Proving the ground-state spin of a square-planar d⁶ complex as the crystal field varies

The cluster has seven orbitals and 10 electrons, with model parameters in eV:
- ion A: orbitals xz, yz, xy, z² and x²−y² at ε = −13.2, with x²−y² raised by 2; U = 4, J = 0.8
- ligand L: orbitals z² and x²−y² at ε = 0; no interaction
Each atom has Σ εᵢnᵢ + U Σ nᵢ↑nᵢ↓, plus Kanamori's (U − 5J/2)nᵢnⱼ − 2J Sᵢ·Sⱼ + J(c†ᵢ↑c†ᵢ↓cⱼ↓cⱼ↑ + h.c.) for each pair of its orbitals. The hopping −t Σσ (c†ᵢσ cⱼσ + h.c.) has t = 0.8 for A(z²)–L(z²); t = 1.36 for A(x²−y²)–L(x²−y²). Ligand orbitals are named after the d orbitals whose symmetry they share.

Let H(λ) be this Hamiltonian with λ eV added to the levels of A(z²) and A(x²−y²). E(S) is the finite model's lowest energy with 10 electrons and total spin S. Which spin is lowest at each point of 0 ≤ λ ≤ 3?

Lower bounds are rounded down, intervals where the spin is proved are rounded inwards, and those that contain a crossing outwards. Percentages come from the printed intervals.

Values on a grid prove nothing in between, but each E is a minimum of functions linear in λ, and so is concave. It therefore lies above the chord through any two lower bounds, between their points, and below the straight line ⟨H(λ)⟩ of any one trial state, whose slope is that state's occupation of the raised orbitals. The lower bounds below come from verified Cholesky factorizations (the numbers of multiplets are 196 for S = 0, 210 for S = 1 and 35 for S = 2; 0.2 s in all), and the lines from the lowest state at each point, rounded upwards.

λ | E(0) ≥ | line above E(0) | E(1) ≥ | line above E(1) | E(2) ≥ | line above E(2)
0 | −46.9285 | −46.9284 + 1.0783λ | −47.9054 | −47.9053 + 1.6343λ | −48.2872 | −48.2871 + 2.1839λ
0.65 | −46.2892 | −46.8676 + 0.89λ | −46.8834 | −47.8665 + 1.5128λ | −46.8849 | −48.2723 + 2.1346λ
1.5 | −45.6320 | −46.624 + 0.6615λ | −45.6565 | −47.7256 + 1.3795λ | −45.0890 | −48.2308 + 2.0947λ
1.535 | −45.6090 | −46.6109 + 0.6528λ | −45.6083 | −47.7183 + 1.3747λ | −45.0157 | −48.2289 + 2.0934λ
3 | −44.8794 | −45.9879 + 0.3696λ | −43.7168 | −47.3832 + 1.2222λ | −41.9787 | −48.1498 + 2.0571λ

The lines above E(0) from λ = 1.535 and 3 meet at λ ≈ 2.19986, at a height of −45.1748. The nearest rival chord, under E(1), is at −44.7499 there and clears both ends too, so S = 0 on that whole interval. Between λ = 0 and 0.65, the chord under E(1) minus the line −48.2871 + 2.1839λ above E(2) goes from 0.3817 to −0.015835, which gives S = 2 from 0 up to 0.624. Between λ = 1.5 and 0.65, the chord under E(2) minus the line −47.7256 + 1.3795λ above E(1) goes from 0.56735 to −0.055975, which gives S = 1 from 1.5 down to 0.727. The points were chosen one at a time, each near the middle of a long stretch that was still open. Using every interval's chords and the lines from its two ends, they decide this much:

point added | proved | share of the range left open
0 and 3 | S = 2 on (0, 0.48); S = 1 on (0.82, 1.02); S = 0 on (1.87, 3) | 40%
1.5 | S = 2 on (0, 0.55); S = 1 on (0.75, 1.52); S = 0 on (1.54, 3) | 7.3%
0.65 | S = 2 on (0, 0.652); S = 1 on (0.653, 1.527); S = 0 on (1.54, 3) | 0.47%
1.535 | S = 2 on (0, 0.652); S = 1 on (0.6529, 1.5337); S = 0 on (1.5343, 3) | 0.050%

The quintet and the triplet cross somewhere in 0.6520 ≤ λ ≤ 0.6529. At λ = 0.65 their lines' slopes are 2.1346 and 1.5128, so raising λ favours the triplet. The triplet and the singlet cross somewhere in 1.5337 ≤ λ ≤ 1.5343. At λ = 1.535 their lines' slopes are 1.3747 and 0.6528, so raising λ favours the singlet.